A particle in a wavy disc with the harmonics 3, 4 and 6

A hard wall follows (ρ cos t, ρ sin t), with ρ = 1 + 0.05 cos 3t − 0.1 cos 4t − 0.02 cos 6t. Bound the lowest eigenvalue λ of the continuum −∇² inside.

Bounds, including those on the sums u and v, are rounded outwards (lower ones down, upper ones up). Percentages come from the printed bounds.

The area is 1.00645π, so Faber–Krahn gives λ ≥ 5.746. In polar coordinates, these two sums solve −∇²ψ = k²ψ exactly, for k = 2.4 and 2.52:

u = J₀(2.4r) + 0.02 J₁(2.4r) cos θ + 0.03 J₂(2.4r) cos 2θ + 0.29 J₃(2.4r) cos 3θ − 1.9 J₄(2.4r) cos 4θ − 0.6 J₅(2.4r) cos 5θ − 5.3 J₆(2.4r) cos 6θ + 26 J₇(2.4r) cos 7θ
v = J₀(2.52r) + 0.06 J₁(2.52r) cos θ − 0.07 J₂(2.52r) cos 2θ + 0.34 J₃(2.52r) cos 3θ − 1.6 J₄(2.52r) cos 4θ − 0.35 J₅(2.52r) cos 5θ − 3.1 J₆(2.52r) cos 6θ + 18 J₇(2.52r) cos 7θ

Along the part of the wall that symmetry doesn't repeat, with each term rounded to three decimals and left out if that gives zero:

t | r | u on the wall | v on the wall
0° | 0.930 | 0.093 + 0.011 + 0.012 + 0.049 − 0.095 − 0.007 − 0.012 + 0.010 = 0.061 | 0.032 + 0.032 − 0.030 + 0.064 − 0.095 − 0.005 − 0.009 + 0.009 = −0.002
15° | 0.985 | 0.021 + 0.010 + 0.011 + 0.039 − 0.058 − 0.002 − 0.004 = 0.017 | −0.040 + 0.029 − 0.027 + 0.051 − 0.058 − 0.002 − 0.003 = −0.050
30° | 1.070 | −0.082 + 0.008 + 0.007 + 0.077 + 0.011 + 0.026 − 0.021 = 0.026 | −0.141 + 0.023 − 0.016 + 0.076 + 0.008 + 0.020 − 0.020 = −0.050
45° | 1.065 | −0.075 + 0.007 − 0.047 + 0.151 + 0.009 + 0.016 = 0.061 | −0.135 + 0.019 − 0.060 + 0.149 + 0.007 + 0.016 = −0.004
60° | 0.980 | 0.028 + 0.005 − 0.006 − 0.055 + 0.057 − 0.004 − 0.016 + 0.007 = 0.016 | −0.033 + 0.015 + 0.015 − 0.072 + 0.057 − 0.003 − 0.012 + 0.006 = −0.027
75° | 0.915 | 0.113 + 0.003 − 0.010 − 0.033 − 0.045 − 0.006 − 0.008 = 0.014 | 0.053 + 0.008 + 0.025 − 0.043 − 0.045 − 0.005 − 0.008 = −0.015
90° | 0.920 | 0.106 − 0.012 − 0.092 + 0.011 = 0.013 | 0.046 + 0.029 − 0.091 + 0.009 = −0.007
105° | 0.985 | 0.021 − 0.003 − 0.011 + 0.039 − 0.058 + 0.009 + 0.013 = 0.010 | −0.040 − 0.008 + 0.027 + 0.051 − 0.058 + 0.006 + 0.013 = −0.009
120° | 1.080 | −0.093 − 0.005 − 0.007 + 0.068 + 0.079 + 0.007 − 0.027 − 0.013 = 0.009 | −0.152 − 0.013 + 0.017 + 0.088 + 0.078 + 0.005 − 0.021 − 0.012 = −0.010
135° | 1.135 | −0.153 − 0.006 + 0.053 + 0.186 − 0.012 − 0.025 = 0.043 | −0.209 − 0.017 + 0.068 + 0.183 − 0.009 − 0.024 = −0.008
150° | 1.070 | −0.082 − 0.008 + 0.007 + 0.077 − 0.011 + 0.026 + 0.021 = 0.030 | −0.141 − 0.023 − 0.016 + 0.076 − 0.008 + 0.020 + 0.020 = −0.072
165° | 0.915 | 0.113 − 0.011 + 0.010 − 0.033 − 0.045 + 0.002 + 0.002 = 0.038 | 0.053 − 0.031 − 0.025 − 0.043 − 0.045 + 0.001 + 0.002 = −0.088
180° | 0.830 | 0.229 − 0.012 + 0.011 − 0.037 − 0.064 + 0.004 − 0.006 − 0.004 = 0.121 | 0.171 − 0.034 − 0.026 − 0.049 − 0.064 + 0.003 − 0.005 − 0.004 = −0.008

A fine grid with a bound on the second derivative proves u ≥ 0.0053 and v ≤ −0.0015 on the whole wall. As v(0) = 1, a nodal domain of v lies inside, so λ ≤ 2.52² = 6.3504. If u were negative somewhere inside, that nodal domain would have the level 2.4², and so by Faber–Krahn an area of at least 1.004π. For r ≤ 0.1, |Jₘ(x)| ≤ (x/2)ᵐ/m! gives u ≥ J₀(0.24) − 0.003 > 0. The remaining area 0.99645π is too small. So u is positive, and by Barta λ ≥ 2.4² = 5.76. Linear programs for the coefficients, which must leave a margin for the gaps in the grid, give:

highest order | lower | upper | gap/upper | time
0 | 4.48 | 8.40 | 47% | 0.2 s
1 | 4.68 | 7.45 | 37% | 0.4 s
2 | 4.72 | 7.30 | 35% | 0.4 s
4 | 5.71 | 6.44 | 11% | 0.5 s
7 | 5.83 | 6.29 | 7.3% | 0.8 s
11 | 5.97 | 6.16 | 3.1% | 1.1 s
17 | 6.022 | 6.104 | 1.3% | 1.6 s

The best lower bound, 6.022, beats Faber–Krahn by 4.8%.